From density inequalities to an energy bound: Lu⁶⁺

The lutetium ion Lu⁶⁺ has 65 electrons and a fixed nucleus, with H = Σᵢ(−½∇ᵢ² − 71/rᵢ) + W (continuum, nonrelativistic, atomic units), where W sums 1/rᵢⱼ over 2080 pairs. A state with density ρ has kinetic energy T ≥ K∫ρ^(5/3) with K = 2.235 (Lieb–Thirring, with Frank, Hundertmark, Jex and Nam's constant), and ⟨W⟩ ≥ D(ρ) − C∫ρ^(4/3) with C = 1.68 (Lieb–Oxford), where D is the Hartree energy. Use them to bound Lu⁶⁺'s lowest energy E.

Bounds are rounded outwards (lower ones down, upper ones up). Gaps and percentages come from the printed numbers.

The Hartree–Fock determinant [Xe] 4f¹¹ ⁴I° gives E ≤ −13842. It has T = 13843 against K∫ρ^(5/3) = 10248, and a repulsion 279 below its Hartree energy against the allowance C∫ρ^(4/3) = 610 (ρ spherically averaged). So Lieb–Thirring gives away 3595, or 26% of T, and Lieb–Oxford 331.

Without W, Lieb–Thirring gives E ≥ −1.471 × 71² × 65^(1/3) ≥ −29815, where the exact shells give −71²(2/2 + 8/8 + 18/18 + 32/32 + 5/50) ≥ −20669. To keep W, use D(ρ) ≥ ∫Vρ − D(σ), which drops D(ρ − σ) ≥ 0. Here σ is a sum of Gaussians of charges q and radii a, with the potential V = Σq erf(r/a)/r. Then E ≥ 65μ − D(σ) + ∫min[Kρ^(5/3) − Cρ^(4/3) − (71/r − V + μ)ρ], minimized over ρ at each point. With (q, a) = (1.5, 0.01), (8.5, 0.049), (24, 0.16), (30.5, 0.49) and μ = −4.9, E ≥ −21412. That is still 743 below the bare shells.

Instead, apply Lieb–Thirring only to a share ε of T, just to tame the concave term, and keep the rest exact. As f(ρ) = εKρ^(5/3) − Cρ^(4/3) ≥ −C²ρ/(4εK), that costs about εT + 65C²/(4εK) = 13843ε + 20.5/ε, which suggests ε ≈ 0.038. The full bound is best at ε = 0.037, which leaves 65 electrons in h = −0.4815∇² − 71/r + V − C²/(0.148K), a shift of about 8.53. Then (q, a) = (1.2, 0.012), (5.5, 0.049), (16.4, 0.14), (29.1, 0.42), (12.9, 0.99) gives D(σ) ≤ 5392.13 (the unrounded sum of self-energies near 47.9, 246, 766, 804, 67.1 and cross terms near 148, 158, 93.8, 17.6, 686, 427, 80.8, 1216, 239, 394) and, per electron, the lower bounds 1s² −2218.94, 2s² −366.97, 2p⁶ −350.63, 3s² −90.59, 3p⁶ −83.25, 3d¹⁰ −69.60, 4s² −26.34, 4p⁶ −23.41, 4d¹⁰ −18.13, 5s² −12.74, 5p⁶ −11.90, 4f¹¹ −11.52, so E ≥ −9250.32 − 5392.13 ≥ −14643.

A better line under f is a tangent to its convex envelope g, taken at the local value of σ: f(ρ) ≥ g(σ) + g′(σ)(ρ − σ). For ε = 0.055, g = f above ρ = (C/(2εK))³ = 319, where the determinant has about 17 electrons. Now h = −0.4725∇² − 71/r + V + g′(σ), with (q, a) = (0.19, 0.0065), (1.2, 0.015), (5.4, 0.051), (16.2, 0.14), (28.7, 0.41), (13.3, 0.96). The tables give its terms at a few radii (adding V's parts as rounded), and then its filled levels beside the unscreened ones.

r | σ | V | g′(σ)
0.01 | 60800 | 18 + 79 + 118 + 130 + 79 + 16 = 440 | 229
0.03 | 7430 | 6 + 40 + 107 + 129 + 79 + 16 = 377 | 34.3
0.1 | 866 | 2 + 12 + 54 + 111 + 77 + 16 = 272 | −2.74
0.3 | 57 | 0.6 + 4.0 + 18.0 + 53.9 + 66.9 + 15.1 = 158.5 | −5.74
1 | 1.11 | 0.2 + 1.2 + 5.4 + 16.2 + 28.7 + 11.4 = 63.1 | −5.74
3 | under 0.001 | 0.06 + 0.40 + 1.80 + 5.40 + 9.57 + 4.43 = 21.66 | −5.74

subshell | electrons | −71²/(1.89n²) | determinant's orbital energy | level ≥
1s | 2 | −2667 | −2172 | −2124.42
2s | 2 | −667 | −361 | −355.93
2p | 6 | −667 | −345 | −341.78
3s | 2 | −296 | −86.3 | −86.99
3p | 6 | −296 | −78.9 | −80.41
3d | 10 | −296 | −65.2 | −68.04
4s | 2 | −167 | −20.8 | −23.50
4p | 6 | −167 | −17.7 | −20.75
4d | 10 | −167 | −12.0 | −15.69
5s | 2 | −107 | −5.38 | −10.02
5p | 6 | −107 | −4.30 | −9.21
4f | 11 | −167 | −4.88 | −9.07

With D(σ) ≤ 5423.47 (the unrounded sum of self-energies near 2.22, 38.3, 228, 748, 801, 73.5 and cross terms near 15.7, 22.5, 24.8, 15.0, 2.97, 138, 156, 94.7, 18.8, 662, 423, 84.3, 1211, 251, 413) and ∫[σg′(σ) − g(σ)] ≤ 214.24, E ≥ −8851.69 − 5423.47 − 214.24 ≥ −14490. Other shares, with σ refitted, give:

ε | constant shift: E ≥ | tangent: E ≥ | gain
0.01 | −15756 | −15755 | 1
0.03 | −14670 | −14605 | 65
0.1 | −15279 | −14587 | 692
0.2 | −17061 | −14972 | 2089

Evaluating each step in the determinant splits the gap (uncertified):

step | constant, ε = 0.037 | tangent, ε = 0.055
Lieb–Oxford | 331 | 331
Lieb–Thirring on εT | 133 | 198
replacing f by a line | 324 | 109
D(ρ − σ) | 1 | 1
the rest (orbital relaxation, mesh and rounding) | 12 | 9

The pointwise, constant and tangent bounds miss the determinant by 55%, 5.8% and 4.7% of its energy. In the last, Lieb–Oxford causes 51% of the gap. The bound −14490 closes 91% of the bare shells' gap. Onsager's smearing, which needs no share of T, gives the best bound, E ≥ −14113. The pointwise, constant and tangent bounds took 1, 2 and 12 seconds, but the constant one started from the σ of Onsager's bound, which took 12.